Ground-state conditions on ⟨Z⟩ for the spin-1/2 XXZ model in a field on a partly diamond-decorated star lattice, J = (1, 0.5, 1), Δ = 0.5, h = 1

Spins 1/2 with Pauli matrices X, Y, Z sit on the infinite star lattice with each bond of one kind replaced by a bonded pair of sites, each joined to both its ends. Its 2D cell has twelve sites (A1 to A6, B1 to B6), and A5(−1,0) is A5 shifted by (−1,0) cells. Each cell's 21 bonds form three symmetry classes:
class 1, J₁ = 1: A1–A2, A1–A3, A2–A3, A4–A5(−1,0), A4–A6(−1,1), A5–A6(0,1) (original bonds, making triangles)
class 2, J₂ = 0.5: A1–B5, A1–B6, A2–B1, A2–B2, A3–B3, A3–B4, A4–B3, A4–B4, A5–B1, A5–B2, A6–B5, A6–B6 (making squares)
class 3, J₃ = 1: B1–B2, B3–B4, B5–B6 (making dimers)
H = Σ J (XᵢXⱼ + YᵢYⱼ + Δ ZᵢZⱼ) − h Σ Zᵢ counts each bond once, with Δ = 0.5 and h = 1. Bound m(B), the mean of ⟨Z⟩ over the B sites, from both sides, for every periodic state that has the least energy per site, e.

Bounds and ranges are rounded outwards (lower ends down, upper ends up), and a tiny safety margin can shift even round values. Widths and percentages come from the printed numbers.

Let t₁, t₂, t₃ be the means of ⟨XX + YY⟩ over each class, z₁, z₂, z₃ those of ⟨ZZ⟩ over each class and m(A), m(B) those of ⟨Z⟩ over each letter's sites. Then e = 0.5 t₁ + 0.5 t₂ + 0.25 t₃ + 0.25 z₁ + 0.25 z₂ + 0.125 z₃ − 0.5 m(A) − 0.5 m(B). Averaged over spin rotations about z, a bond has ⟨XX⟩ = ⟨YY⟩ = t/2. A ground state is stationary, ⟨[H, O]⟩ = 0 for any local O. It is also stable, ⟨P†[H, P]⟩ ≥ 0, as no local operator P can lower its energy (Bratteli–Kishimoto–Robinson). Both conditions are linear in the state, so they survive averaging over symmetries.

Call B1 site 0 and its neighbours A2, A5, B2 sites 1 to 3. Then
  [H, X₀]/2i = −Y₀ + 0.25 Y₀Z₁ + 0.25 Y₀Z₂ + 0.5 Y₀Z₃ − 0.5 Z₀Y₁ − 0.5 Z₀Y₂ − Z₀Y₃
  [H, Y₀]/2i = X₀ − 0.25 X₀Z₁ − 0.25 X₀Z₂ − 0.5 X₀Z₃ + 0.5 Z₀X₁ + 0.5 Z₀X₂ + Z₀X₃
For P = aX₀ + ibY₀, stability reads a²(m(B) − 0.5 z₂ − 0.5 z₃ − 0.5 t₂ − 0.5 t₃) + 2ab(−1 + 0.5 m(A) + 0.5 m(B)) + b²(m(B) − 0.5 z₂ − 0.5 z₃ − 0.5 t₂ − 0.5 t₃) ≥ 0 for all real a and b. In particular a = ±b gives 3m(B) − z₂ − z₃ − t₂ − t₃ − 2 + m(A) ≥ 0 and m(B) − z₂ − z₃ − t₂ − t₃ + 2 − m(A) ≥ 0.
Stationarity of Y₀X₁, with equivalent strings merged and A1 as site 4, is
  0.5 m(B) − 0.5 m(A) − 0.25 ⟨X₀X₁Z₂⟩ + 0.75 ⟨X₀X₁Z₃⟩ + ⟨Y₀Y₁Z₄⟩ − 0.5 ⟨Y₀Z₁Y₃⟩ − 2⟨Y₀Z₁Y₄⟩ + 0.5 ⟨Z₀X₁X₂⟩ = 0.

Any state bounds e from above. These repeat a unit along the given cell vectors, perhaps with commuting or disjoint gates on top, so that interval arithmetic can evaluate them on the infinite lattice.
optimized unit | repeated by | e ≤
twelve unentangled spins | (1,0) (0,1) | −0.8392
twelve spins with 21 commuting gates exp(−iθSᶻSᶻ), one a bond, in local axes | (1,0) (0,1) | −1.2083
one 12-site cluster | (1,0) (0,1) | −1.2083
one 12-site cluster joined by two 4-site gates | (1,0) (0,1) | −1.2083

The matrix ⟨P†Q⟩ over any list of operators is positive semidefinite in every state. A ground state averaged over symmetries keeps its energy, so entries can be equated under translations and 24 point operations, and many vanish or coincide by spin symmetries and time reversal. Optimizing over the remaining entries, or moments, is a semidefinite program, whose dual certificate is verified in interval arithmetic. Lists are centred on A1 and B1, with 1 included, and reach is the sum of an operator's sites' distances from the centre, in bonds. This positivity uses X, Y, Z to reach 5 (96+84); H's own bond strings to reach 6 (63+69); other Pauli strings on bonds to reach 4 (84+66); products of spins two steps apart to reach 3 (117+81). Stability uses X, Y, Z to reach 4 (66+60); bond strings to reach 2 (54+45). The equations come from those short products O of two listed operators whose commutator needs no new moment. Each row minimizes and maximizes m(B), and also e where no trial energy is assumed.
row | constraints | moments | equations | m(B) | width, of the possible 2 | e | seconds for m(B)
1 | positivity, and e at most the unentangled state's | 959 | 0 | −0.433 to 1.000 | 72% | ≥ −1.2113 | 3
2 | positivity, and e at most the best trial state's | 959 | 0 | −0.001 to 0.294 | 15% | ≥ −1.2113 | 4
3 | positivity and stationarity, with no trial state | 959 | 27 | −1.000 to 1.000 | 100% | −1.2109 to 1.6810 | 3
4 | row 3, and stability for P on one site | 959 | 27 | −0.283 to 1.000 | 64% | −1.2109 to −0.3918 | 4
5 | row 3, and stability for sums of one-site operators | 1019 | 34 | −0.185 to 0.845 | 52% | −1.2109 to −0.4979 | 4
6 | row 5, with bond strings in those sums | 1459 | 95 | −0.001 to 0.604 | 30% | −1.2108 to −1.0191 | 6
7 | row 6 without stationarity | 1459 | 0 | −0.001 to 0.719* | 36% | −1.2113 to −0.9672* | 20
8 | row 6, and e at most the best trial state's | 1459 | 95 | −0.001 to 0.286 | 14% | ≥ −1.2108 | 8
9 | row 8 with longer lists | 3508 | 240 | −0.001 to 0.003 | 0.20% | ≥ −1.2084 | 94

A * marks a valid bound from a solve that stopped short. A row inherits any bound of a row whose constraints it includes, where that is tighter than its own solve gave. Row 9 takes X, Y, Z to reach 6 (120+132); H's own bond strings to reach 7 (87+93); other Pauli strings on bonds to reach 5 (120+114); three-spin products on connected triples to reach 3 (324+216) for positivity and X, Y, Z to reach 5 (96+84); bond strings to reach 3 (108+81) for stability. The trial energy alone (row 2) leaves a window of 0.295, stability and stationarity alone (row 6) leave 0.605, and together (row 8) they leave 0.287. With no wavefunction at all, the conditions prove e ≤ −1.0191, which beats the unentangled state but not the best one.

The rows' certificates aren't printed. Row 9 gives the best lower bound on e, and a trial state the best upper one. So −1.2084 ≤ e ≤ −1.2083. Diagonalizing 12 sites with periods (1,0) (0,1) gives an uncertified −1.2083.
The result is −0.001 ≤ m(B) ≤ 0.003, from row 9. The unentangled state has 0.571, which is ruled out, and the best trial state has 0.000. Row 8 also bounds other symmetry-averaged means:
mean | proved range
t₁ | −0.667 to −0.613
t₂ | −0.218 to 0.001
t₃ | ≤ −1.264
XX on A1–A6 (2 steps apart) | −0.081 to 0.152
XX on A1–B1 (2 steps apart) | −0.001 to 0.044
XX on A1–A4 (3 steps apart) | −0.099 to 0.061

At other fields, row 6 needs no trial state to give:
h | m(B) | e | width of e's range, relative to its lower end
0.25 | −0.001 to 0.223 | −1.0834 to −0.8992 | 17%
0.5 | −0.001 to 0.415 | −1.1251 to −0.8994 | 20%
0.75 | −0.001 to 0.532 | −1.1667 to −0.9308 | 20%
1.25 | −0.001 to 0.735 | −1.2898 to −1.1182 | 13%
1.5 | −0.001 to 0.912 | −1.3760 to −1.2060 | 12%
2 | −0.001 to 0.975 | −1.6151 to −1.3749 | 15%